The bottom of a frustrated band on an infinite decorated chain of three sites per cell

The operator cᵢ† puts a particle on site i. H is the sum of h over all shifts of the site numbers by multiples of 3. Enclose the lowest one-particle energy E₀ for
  (a) h = (c₁†c₂ − 2c₂†c₃ + c₂†c₅ − c₃†c₄ − c₃†c₆ + h.c.) + c₁†c₁ − c₂†c₂ + 2c₃†c₃
  (b) h = (c₁†c₂ − c₂†c₃ + 2c₂†c₅ + 2c₃†c₄ + c₃†c₆ + h.c.) + 2c₁†c₁ + c₂†c₂ + c₃†c₃
  (c) h = (−2c₁†c₂ − c₂†c₃ + c₂†c₅ − 2c₃†c₄ − 2c₃†c₆ + h.c.) + 2c₃†c₃
  (d) h = (−c₁†c₂ − c₂†c₃ + c₂†c₅ + c₃†c₄ − c₃†c₆ + h.c.) + 2c₁†c₁ + 2c₂†c₂ + 2c₃†c₃

Bounds are rounded outwards (lower ones down, upper ones up). Percentages come from the rounded numbers as printed.

(a) For amplitudes that gain a phase z = exp(ik) per cell, H becomes
  [1, 1, −z⁻¹]
  [1, −1 + z + z⁻¹, −2]
  [−z, −2, 2 − z − z⁻¹]
Making every hopping negative can only lower E₀, as replacing ψ by |ψ| shows. The least ratio Hψ/ψ of any positive ψ is then a lower bound (Barta). With all hoppings negative and z = 1, (3, 9, 5) goes to (−11, −40, −21), so E₀ ≥ −40/9 ≥ −4.45.

With the true signs, and x = cos k in [−1, 1], the leading minors of H + 3.9 are
  4.9
  9.8x + 13.21 ≥ 3.41, least at x = −1
  −19.6x² + 33.4x + 55.439 ≥ 2.439, least at x = −1
The last is never negative and the others are positive, so by Sylvester's criterion E₀ ≥ −3.9. But det(H + 3.8) = −19.2x² + 32.8x + 50.152 is −1.848 at x = −1, so a level lies below −3.8.

Hence −3.9 ≤ E₀ ≤ −3.8, a gap of 2.2% of the upper bound's depth below the spectrum's mean (at 2/3). Numerically (uncertified) E₀ ≈ −3.8439, so the lower bound has 56% of the slack.

(b) Now H(z) is
  [2, 1, 2z⁻¹]
  [1, 1 + 2z + 2z⁻¹, −1]
  [2z, −1, 1 + z + z⁻¹]
With all hoppings negative and z = 1, (2, 5, 3) goes to (−7, −20, −12), so E₀ ≥ −4.

With the true signs, the leading minors of H + 3.5 are
  5.5
  22x + 23.75 ≥ 1.75, least at x = −1
  44x² + 126.5x + 83.375 ≥ 0.875, least at x = −1
So E₀ ≥ −3.5. But det(H + 3.4) = 43.2x² + 120.56x + 77.144 is −0.216 at x = −1, so a level lies below −3.4.

Hence −3.5 ≤ E₀ ≤ −3.4, a gap of 2.1% of the upper bound's depth below the spectrum's mean (at 4/3). Numerically E₀ ≈ −3.4211, so the lower bound has 79% of the slack.

(c) Now H(z) is
  [0, −2, −2z⁻¹]
  [−2, z + z⁻¹, −1]
  [−2z, −1, 2 − 2z − 2z⁻¹]
With all hoppings negative and z = 1, (6, 7, 7) goes to (−28, −33, −33), so E₀ ≥ −33/7 ≥ −4.72.

With the true signs, the leading minors of H + 3.9 are
  3.9
  7.8x + 11.21 ≥ 3.41, least at x = −1
  −31.2x² − 14.82x + 46.639 ≥ 0.619, least at x = 1
So E₀ ≥ −3.9. But det(H + 3.8) = −30.4x² − 13.68x + 41.552 is −2.528 at x = 1, so a level lies below −3.8.

Hence −3.9 ≤ E₀ ≤ −3.8, a gap of 2.2% of the upper bound's depth below the spectrum's mean (at 2/3). Numerically E₀ ≈ −3.8809, so the upper bound has 81% of the slack.

(d) Now H(z) is
  [2, −1, z⁻¹]
  [−1, 2 + z + z⁻¹, −1]
  [z, −1, 2 − z − z⁻¹]
With all hoppings negative and z = 1, (4, 7, 7) goes to (−6, −11, −11), so E₀ ≥ −11/7 ≥ −1.58.

With the true signs, the leading minors of H + 0.8 are
  2.8
  5.6x + 6.84 ≥ 1.24, least at x = −1
  −11.2x² + 2x + 13.552 ≥ 0.352, least at x = −1
So E₀ ≥ −0.8. But det(H + 0.7) = −10.8x² + 2x + 11.583 is −1.217 at x = −1, so a level lies below −0.7.

Hence −0.8 ≤ E₀ ≤ −0.7, a gap of 3.7% of the upper bound's depth below the spectrum's mean (at 2). Numerically E₀ ≈ −0.7785, so the upper bound has 79% of the slack.